A lower bound worked in full for HSN⁻ with S–H at 2.6 Å, (3e, 3o)

The model geometry is Cs, with these bond lengths in Å: N–S 1.58; S–H 1.52. Angle: H–S–N 114°. From there S–H is set to 2.6 Å, the pieces moving rigidly. H is the Coulomb Hamiltonian of 3 electrons in the 3 natural orbitals of a ²A″ CASSCF/cc-pVDZ solution, with 11 inner orbitals (9 a′, 2 a″) kept full.

Orbitals (Cs labels; main atomic weights):
1 (a′): nonbonding; H 1s 54%, N 2p 42%
2 (a″): π*(N–S); N 2p 82%, S 3p 16%
3 (a′): mixed; N 2p 39%, H 1s 35%

With E_pq = Σ_σ a†_pσ a_qσ, and leaving out the constant energy of the nuclei and inner orbitals, H = Σ h_pq E_pq + ½ Σ (pq|rs)(E_pq E_rs − δ_qr E_ps). The integrals below, rounded to whole millihartrees (mEh), define this finite model, whose lower bounds say nothing about the continuum. Those not related to them by permutation symmetry are zero.
h₁₁ = −756, h₂₂ = −804, h₃₃ = −634, h₁₃ = 117
(11|11) = 374, (22|22) = 556, (33|33) = 365, (11|22) = 326, (11|33) = 358, (22|33) = 352
(12|12) = 12, (13|13) = 178, (23|23) = 14
(11|13) = 12, (12|23) = −12, (13|22) = −163, (13|33) = −18

Enclose its lowest doublet energy E by a trial state and a certificate short enough to check.

Energy bounds are rounded outwards (lower ones down, upper ones up), and floors on eigenvalues and the certificate's constant are rounded down. Gaps come from the printed energies.

The determinant Φ with occupations |210⟩ has E₀ = 2h₁₁ + h₂₂ + (11|11) + 2(11|22) − (12|12) = −1302. These orthogonal functions have its spin:
E₃₁²Φ/2, with coupling to Φ (13|13) = 178, lies −2h₁₁ + 2h₃₃ − (11|11) + (33|33) − 2(11|22) + 2(22|33) + (12|12) − (23|23) = 285 above it
E₂₁E₃₂Φ, with squared norm 2 and coupling to Φ −h₁₃ − (11|13) + 2(12|23) − (13|22) = 10
On Φ and these, H − E₀ has the lower triangle [0; 178, 285; 10, 76, 120]. The coefficients 1, −0.5, 0.09 give E ≤ −1302 − 110.818/1.2662 ≤ −1389.52. Full CI, which is numerically exact, gives E ≤ −1393.016, so the correlation energy E₀ − E is 91.016 mEh.

On 3 electrons, H is a sum over pairs of K = (h + h′)/2 + v, where h and h′ act on the pair's two electrons and v is their repulsion. A doublet has on average 1.5 singlet and 1.5 triplet pairs. Each costs at least K's lowest eigenvalue for its spin (the D condition). The normalized pair 11 has 2×(−756)/2 + 374 = −382.0, and 12 has (−756 − 804)/2 + 326 ± 12. Here are K's blocks, as rounded lower triangles, each with a floor on its eigenvalues that was proved by exact elimination.
Singlet 11, 13, 22, 33: [−382.0; 99.7, −159.0; 12.0, −17.0, −248.0; 178.0, 57.3, 14.0, −269.0] ≥ −519.0
Singlet 12, 23: [−442.0; −116.5, −353.0] ≥ −522.3
Triplet 12, 23: [−466.0; 92.5, −381.0] ≥ −525.3
Triplet 13: −515.0
So E ≥ −1.5×522.3 − 1.5×525.3 = −1571.4, a gap of 196% of the correlation energy.

Holes give the Q condition. The full shell has the Fock elements F₁₁ = −756 + 374 + 2×326 − 12 + 2×358 − 178 = 796, F₂₂ = −804 + 556 + 2×326 − 12 + 2×352 − 14 = 1082, F₃₃ = −634 + 365 + 2×358 − 178 + 2×352 − 14 = 959 and F₁₃ = −203, and the energy tr(h + F) = 643. Its 3 holes have −F for h and the same repulsion, and form 1.5 singlet and 1.5 triplet pairs.
Singlet 11, 13, 22, 33: [−422.0; 160.5, −341.5; 12.0, −17.0, −526.0; 178.0, 118.1, 14.0, −594.0] ≥ −706.8
Singlet 12, 23: [−601.0; −73.5, −654.5] ≥ −706.0
Triplet 12, 23: [−625.0; 49.5, −682.5] ≥ −711.0
Triplet 13: −697.5
So E ≥ 643 − 1.5×706.8 − 1.5×711.0 = −1483.7, a gap of 99.6%.

Subtracting squares first does better. Let γ_pq = ⟨E_pq⟩ and Γ_pq,rs = Σ_στ ⟨a†_pσ a†_qτ a_sτ a_rσ⟩ = Γ_qp,sr = Γ_rs,pq in a real state, so that ⟨H⟩ = Σ h_pq γ_pq + ½ Σ (pr|qs) Γ_pq,rs. ‖B‖² is ⟨B†B⟩ summed over any spin components, and P†_pq = a†_p↑a†_q↓ + a†_q↑a†_p↓ (one term if p = q).
s₁ = ‖P†₁₁ + 0.71P†₁₃ + 0.49P†₃₃‖² = 2.2483 − 1.5041γ₁₁ − 0.7442γ₃₃ − 2.1158γ₁₃ + 0.5Γ₁₁,₁₁ + 0.5041Γ₁₃,₁₃ + 0.5041Γ₁₃,₃₁ + 0.12005Γ₃₃,₃₃ + 1.42Γ₁₁,₁₃ + 0.49Γ₁₁,₃₃ + 0.6958Γ₁₃,₃₃
s₂ = ‖E₁₂ − 0.48E₃₂‖² = 1.2304γ₂₂ + Γ₁₂,₂₁ + 0.2304Γ₂₃,₃₂ − 0.96Γ₁₂,₂₃
s₃ = ‖P†₁₃ − 0.57P†₁₁ − 0.3P†₃₃‖² = 2.4149 − 1.3249γ₁₁ − 1.09γ₃₃ + 1.74γ₁₃ + 0.16245Γ₁₁,₁₁ + Γ₁₃,₁₃ + Γ₁₃,₃₁ + 0.045Γ₃₃,₃₃ − 1.14Γ₁₁,₁₃ + 0.171Γ₁₁,₃₃ − 0.6Γ₁₃,₃₃

In ⟨H⟩ − 197.8s₁ − 10.3s₂ − 16.5s₃, these coefficients change:
constant: −2.2483×197.8 − 2.4149×16.5 ≥ −484.56
γ₁₁: −756 + 1.5041×197.8 + 1.3249×16.5 ≈ −436.63
γ₂₂: −804 − 1.2304×10.3 ≈ −816.67
γ₃₃: −634 + 0.7442×197.8 + 1.09×16.5 ≈ −468.81
γ₁₃: 234 + 2.1158×197.8 − 1.74×16.5 ≈ 623.8
Γ₁₁,₁₁: 187 − 0.5×197.8 − 0.16245×16.5 ≈ 85.42
Γ₁₂,₂₁: 12 − 10.3 = 1.7
Γ₁₃,₁₃: 358 − 0.5041×197.8 − 16.5 ≈ 241.79
Γ₁₃,₃₁: 178 − 0.5041×197.8 − 16.5 ≈ 61.79
Γ₂₃,₃₂: 14 − 0.2304×10.3 ≈ 11.63
Γ₃₃,₃₃: 182.5 − 0.12005×197.8 − 0.045×16.5 ≈ 158.01
Γ₁₁,₁₃: 24 − 1.42×197.8 + 1.14×16.5 ≈ −238.07
Γ₁₁,₃₃: 178 − 0.49×197.8 − 0.171×16.5 ≈ 78.26
Γ₁₂,₂₃: −24 + 0.96×10.3 ≈ −14.11
Γ₁₃,₃₃: −36 − 0.6958×197.8 + 0.6×16.5 ≈ −163.73
Sharing each, unrounded, among its equal moments gives new integrals, and a new K.
Singlet 11, 13, 22, 33: [−265.79; 52.21, −149.14; 12.00, −16.97, −260.67; 78.26, 104.77, 14.00, −152.79] ≥ −306.27
Singlet 12, 23: [−298.95; −14.11, −279.12] ≥ −306.29
Triplet 12, 23: [−302.35; 0.00, −302.37] ≥ −302.38
Triplet 13: at least −272.73
So E ≥ −484.56 − 1.5×306.29 − 1.5×302.38 ≥ −1397.57, a gap of 5.0%, and with the short trial state −1397.57 ≤ E ≤ −1389.52.

What each square buys, with the weights optimized afresh each time:
square | E ≥ with those up to it | E ≥ with all but it
s₁ | −1412.9 | −1571.3
s₂ | −1400.4 | −1400.8
s₃ | −1397.5 | −1400.4

A semidefinite program over all squares of aa, a†a† and a†a (DQG) certifies −1396.15 (a gap of 3.4%, in 0.01 s). Adding T1 and T2′, the sums of two squares of cubic operators whose three-electron terms cancel, gives −1393.017 (exact but for rounding).